Sums of squares for a spin-½ chain of period two with ZXX, XX and YY terms

Each cell n ∈ ℤ has two spins ½, with Pauli matrices (Xₙ, Yₙ, Zₙ) and (X′ₙ, Y′ₙ, Z′ₙ), and

H = Σₙ [−Z′ₙXₙ₊₁X′ₙ₊₁ − X′ₙXₙ₊₁ + 0.5 (Y′ₙYₙ₊₁ + XₙX′ₙ)].

Bound the ground-state energy per cell, e, by writing H as a constant plus squares.

Bounds are rounded outwards (lower ones down, upper ones up), but values after ≈ are rounded to the nearest. Gaps come from the printed numbers.

Term by term, e ≥ −3. Anticommuting terms do better: (0.5Y′₁Y₂ + 0.5X₁X′₁)² = 0.5 and (−Z′₁X₂X′₂ − X′₁X₂)² = 2, so e ≥ −√0.5 − √2 ≥ −2.122.

A square A†A has a nonnegative mean, and a Pauli string's lies in [−1, 1]. Write ≃ for equality once summed over translates.
A = 7 − 6X′₁X₂ − 4Z′₁X₂X′₂ has A†A = 101 − 84X′₁X₂ − 56Z′₁X₂X′₂.
B = 6 + Z′₂ + 3X₂X′₂ + 3Y′₂Y₃ − 2Z′₁X₂X′₂ has B†B = 59 − 12Z′₁ + 12Z′₂ + 36X₂X′₂ + 36Y′₂Y₃ − 24Z′₁X₂X′₂ ≃ 59 + 36X₁X′₁ + 36Y′₁Y₂ − 24Z′₁X₂X′₂.
The summand of H is then ≃ (1/84) A†A + (1/72) B†B − 1019/504, so e ≥ −1019/504 ≈ −2.0218.

A better choice:
C = 12 − 10X′₁X₂ + X₂X′₂ − 6Z′₁X₂X′₂ has C†C = 281 − 12Z′₁ − 240X′₁X₂ + 24X₂X′₂ − 20X′₁X′₂ − 144Z′₁X₂X′₂ ≃ 281 − 12Z′₁ + 24X₁X′₁ − 240X′₁X₂ − 20X′₁X′₂ − 144Z′₁X₂X′₂.
D = 10 + 3Z′₂ − 2iY′₁X₂ + 5X₂X′₂ + 6Y′₂Y₃ − 5Z′₁X₂X′₂ has D†D = 199 − 50Z′₁ + 60Z′₂ + 100X₂X′₂ + 120Y′₂Y₃ + 20X′₁X′₂ − 100Z′₁X₂X′₂ ≃ 199 + 10Z′₁ + 100X₁X′₁ + 120Y′₁Y₂ + 20X′₁X′₂ − 100Z′₁X₂X′₂.
The summand of H is then ≃ 0.00417 C†C + 0.004 D†D − 1.96777 + 0.01004 Z′₁ − 0.00008 X₁X′₁ + 0.0008 X′₁X₂ + 0.02 Y′₁Y₂ + 0.0034 X′₁X′₂ + 0.00048 Z′₁X₂X′₂, so e ≥ −2.00257, after subtracting the sizes of the leftover strings.

Matrix-product states of bond dimension χ give e ≤ −1.890 (χ = 2), −1.89799 (χ = 4) and −1.898 (χ = 8 to 32). From its unrounded means, the best has ⟨C†C⟩ = 6.7 and ⟨D†D⟩ = 14.2. With their weights these contribute 0.028 + 0.057 = 0.085 to its excess of about 0.105 over −2.00257, and the leftover strings the rest. The best product state found has −1.742, which puts the correlation energy at about 0.156. Gaps to −1.898 below are fractions of that.

A semidefinite program finds the best squares built from all strings, of limited length, in a window of sites (ordered 1, 1′, 2, …), with leftover terms of H bounded by their size:

most factors | most sites spanned | window | strings | e ≥ | gap | time
1 | 1 | 4 | 13 | −3 | 706% | 0.01 s
1 | 1 | 12 | 37 | −3 | 706% | 0.02 s
2 | 2 | 4 | 40 | −2.053 | 99% | 0.03 s
2 | 2 | 10 | 112 | −1.954 | 36% | 0.2 s
2 | 3 | 6 | 100 | −1.935 | 24% | 0.1 s
3 | 3 | 4 | 112 | −2.050 | 97% | 0.09 s
3 | 3 | 6 | 208 | −1.921 | 15% | 1 s
2 | 3 | 10 | 184 | −1.929 | 20% | 1 s
3 | 4 | 6 | 397 | −1.921 | 15% | 4 s

So −1.921 ≤ e ≤ −1.898. The lower bound comes from the row (3, 4, 6), by a separate certificate that is not printed. The row (2, 3, 6) falls from −1.935 to −1.942 when the squares may not use X′ₙ anywhere, −1.940 without Z′ₙXₙ₊₁, −1.939 without Z′ₙYₙ₊₁, −1.939 without Xₙ, −1.937 without XₙX′ₙ, −1.937 without Z′ₙZₙ₊₁, −1.936 without Z′ₙ and −1.936 without X′ₙXₙ₊₁. Other strings, which it uses no more than these, were not tested.

uncertified mean | best row's optimum | trial state
Z′ₙXₙ₊₁X′ₙ₊₁ | 0.424 | 0.435
X′ₙXₙ₊₁ | 0.890 | 0.880
Y′ₙYₙ₊₁ | −0.606 | −0.583
XₙX′ₙ | −0.606 | −0.584
Z′ₙ | −0.299 | −0.301
X′ₙX′ₙ₊₁ | −0.528 | −0.500